LiB⁷⁺ at a bond length of 0.2: from a local energy fitted at a few configurations to a proof

An electron moves around two fixed nuclei on the z axis: A, of charge 5, at z = −0.1, and B, of charge 3, at z = 0.1. The boron nucleus is A, not B. The electron's distances are a from A and b from B. E is the ground-state energy. In atomic units, without the constant Coulomb energy between A and B,
  H = −∇²/2 + V, with V = −5/a − 3/b.
A large variational calculation gives E ≈ −25.3246 (computed), and the continuum starts at 0. The task is to prove a lower bound without a basis set.

The configurations are |a − b| ≤ 0.2 ≤ a + b. Let c = (a² + b² − 0.04)/(2ab), the cosine of the angle between the directions to A and B. The lowest state is unique and has no nodes, so it is a function of a and b. With Δ = ∇²,
  |∇a|² = 1, |∇b|² = 1, ∇a·∇b = c, Δa = 2/a, Δb = 2/b.

The local energy of φ = exp(−S) is
  W = Hφ/φ = V + ΔS/2 − |∇S|²/2.
For any state ψ of this form, integration by parts gives ⟨ψ|H − W|ψ⟩ = ∫|∇ψ − ψ∇φ/φ|²/2 ≥ 0, so E ≥ inf W (Barta's inequality). Here S must be finite inside the region. It may have cusps, but no kink across a surface, which would add a delta function to W. It is easy to choose the coefficients that maximize the lowest W on a sample of configurations, but that proves nothing, since the optimum tends to push W down wherever it is not sampled. So minimize W numerically to find a counterexample, a simple configuration where W is lower, add it to the sample, and optimize again. The coefficients are rounded one at a time, optimizing the rest again. Rounding can lower W a little. The final bound is a round number just below inf W, and its gap to E comes from the printed numbers. Where W can diverge, the constraint is that its leading coefficient is not negative. Limits are for ε → 0⁺.

Take S = αa + βb + γ ln(0.7 − a + b) + δ ln(a + b), for which
  W = (α − 5)/a + (β − 3)/b − γ/(a(0.7 − a + b)) + γ/(b(0.7 − a + b)) − γ/(0.7 − a + b)² + γc/(0.7 − a + b)² + δ/(a(a + b)) + δ/(b(a + b)) − δ/(a + b)² − δc/(a + b)² − (α − γ/(0.7 − a + b) + δ/(a + b))²/2 − (β + γ/(0.7 − a + b) + δ/(a + b))²/2 − c(α − γ/(0.7 − a + b) + δ/(a + b))(β + γ/(0.7 − a + b) + δ/(a + b)).
The last two terms of S were picked by scanning about 30 simple ones, with constants sized from the variational wave function. That scan already optimized S over all configurations, and proved E ≥ −25.82 with
  S = 7.56a − 0.55b + 2.1 ln(0.7 − a + b) − 0.044 ln(a + b).
Here the coefficients are found again from a sample, and the known optimum's gap to E sets how finely to round, and when to stop.

Begin with a sample of typical configurations, drawn at random from the variational wave function and moved to the nearest points of a coarse grid:
  a = 0.22, b = 0.38 (on the side of A): W ≈ −30.622 + 4.5455α + 2.6316β − 2.3419γ + 6.6454δ − (0.70711α + 0.64621β − 0.070813γ + 2.2555δ)² − (0.28708β + 0.33382γ + 0.47847δ)²
  a = 0.38, b = 0.22 (on the side of B): W ≈ −26.79 + 2.632α + 4.545β + 3.249γ + 6.645δ − (0.7071α + 0.6462β − 0.1128γ + 2.256δ)² − (0.2871β + 0.5316γ + 0.4785δ)²
  a = 0.2, b = 0.2 (in the midplane): W ≈ −40 + 5α + 5β − 1.02γ + 15.6δ − (0.707α + 0.354β − 0.505γ + 2.65δ)² − (0.612β + 0.875γ + 1.53δ)²
  a = 0.14, b = 0.14 (in the midplane): W ≈ −57.14 + 7.143α + 7.143β − 2.082γ + 38.53δ − (0.7071α − 0.01443β − 1.031γ + 2.474δ)² − (0.707β + 1.01γ + 2.525δ)²
  a = 0.2, b = 0.4 (on the axis, on the side of A): W ≈ −32.5 + 5α + 2.5β − 2.778γ + 6.944δ − (0.7071α + 0.7071β + 2.357δ)²

Round 1. The best coefficients for the sample are about δ = −1.6, γ = −6.7, β = 14.194 and α = −2.415, and the lowest W in it is then −22.36. That is above the computed E, so W must be lower somewhere else.
A counterexample is a = 0.2 + ε, b = ε (at B), where
  εW → β + 2γ + 5δ − 3.
With these coefficients that is −10, so W → −∞. Add it to the sample.

Round 2. The best coefficients for the sample are about δ = −0.2, γ = 2.1, β = −0.2 and α = 7.81, and the lowest W in it is then −25.28. That is above the computed E, so W must be lower somewhere else.
A counterexample is a = ε, b = 0.2 + ε (at A), where
  εW → α − 10γ/9 + 5δ − 5.
With these coefficients that is −0.52, so W → −∞. Add it to the sample.

Round 3. The best coefficients for the sample are about δ = −0.072, γ = 2.1, β = −0.58 and α = 7.695, and the lowest W in it is then −25.46.
A counterexample is a = 0.15, b = 0.05 (between A and B, on the side of B), where
  W ≈ −93.333 + 6.6667α + 20β + 16.667γ + 133.33δ − (0.70711α − 0.70711β − 2.357γ)².
With these coefficients that is −29.05. Add it to the sample.

Round 4. The best coefficients for the sample are about δ = −0.014, γ = 1.67, β = −0.16 and α = 6.926, and the lowest W in it is then −25.58.
A counterexample is a = 0.01, b = 0.21 (on the axis, on the side of A), where
  W ≈ −514.286 + 100α + 4.7619β − 105.82γ + 434.868δ − (0.707107α + 0.707107β + 6.42824δ)².
With these coefficients that is −27.29. Add it to the sample.

Round 5. The best coefficients for the sample are about δ = −0.018, γ = 1.73, β = −0.222 and α = 7.03, and the lowest W in it is then −25.61.
A counterexample is a = 0.21, b = 0.08 (on the side of B), where
  W ≈ −61.31 + 4.7619α + 12.5β + 11.46γ + 43.917δ − (0.70711α + 0.22097β − 0.85287γ + 3.2003δ)² − (0.67169β + 1.1784γ + 2.3162δ)².
With these coefficients that is −26.47. Add it to the sample.

Round 6. The best coefficients for the sample are about δ = −0.032, γ = 1.96, β = −0.442 and α = 7.34, and the lowest W in it is then −25.63.
A counterexample is a = 0.1, b = 0.3 (on the axis, on the side of A), where
  W ≈ −60 + 10α + 3.333β − 7.407γ + 20.83δ − (0.7071α + 0.7071β + 3.536δ)².
With these coefficients that is −25.96. Add it to the sample.

Round 7. The best coefficients for the sample are about δ = −0.037, γ = 2.04, β = −0.53 and α = 7.5, and the lowest W in it is then −25.69.
A counterexample is a = 0.25, b = 0.16 (on the side of B), where
  W ≈ −38.75 + 4α + 6.25β + 2.617γ + 15.47δ − (0.7071α + 0.4251β − 0.4622γ + 2.762δ)² − (0.565β + 0.9263γ + 1.378δ)².
With these coefficients that is −25.93. Add it to the sample.

Round 8. The best coefficients for the sample are about δ = −0.049, γ = 2.25, β = −0.723 and α = 7.75, and the lowest W in it is then −25.70.
A counterexample is a = 0.13, b = 0.07 (between A and B, on the side of B), where
  W ≈ −81.319 + 7.6923α + 14.286β + 5.4194γ + 109.89δ − (0.70711α − 0.70711β − 2.2097γ)².
With these coefficients that is −26.26. Add it to the sample.

Round 9. The best coefficients for the sample are about δ = −0.042, γ = 2.24, β = −0.718 and α = 7.713, and the lowest W in it is then −25.75.
A counterexample is a = 0.26, b = 0.21 (on the side of B), where
  W ≈ −33.516 + 3.8462α + 4.7619β + 0.59605γ + 10.816δ − (0.70711α + 0.46428β − 0.37358γ + 2.4923δ)² − (0.53333β + 0.82051γ + 1.1347δ)².
With these coefficients that is −25.83. Add it to the sample.

Round 10. The best coefficients for the sample are about δ = −0.046, γ = 2.04, β = −0.48 and α = 7.5, and the lowest W in it is then −25.78.
A counterexample is a = 0.14, b = 0.06 (between A and B, on the side of B), where
  W ≈ −85.714 + 7.1429α + 16.667β + 10.158γ + 119.05δ − (0.70711α − 0.70711β − 2.281γ)².
With these coefficients that is −25.88. Add it to the sample.

Round 11. The best coefficients for the sample are about δ = −0.045, γ = 2.04, β = −0.48 and α = 7.496, and the lowest W in it is then −25.78.
No configuration is much lower now. With S = 7.496a − 0.48b + 2.04 ln(0.7 − a + b) − 0.045 ln(a + b), the inequality W ≥ −25.82, with its denominators cleared, was verified rigorously for all configurations by Bernstein subdivision. That proves E ≥ −25.82, which leaves a gap of 0.50 to the computed E. This bound is the same as the one that the scan had already proved. Without rounding, the lowest W in the sample could reach −25.77 (computed). So no coefficients can give more than about that, and the rest of the gap needs more terms.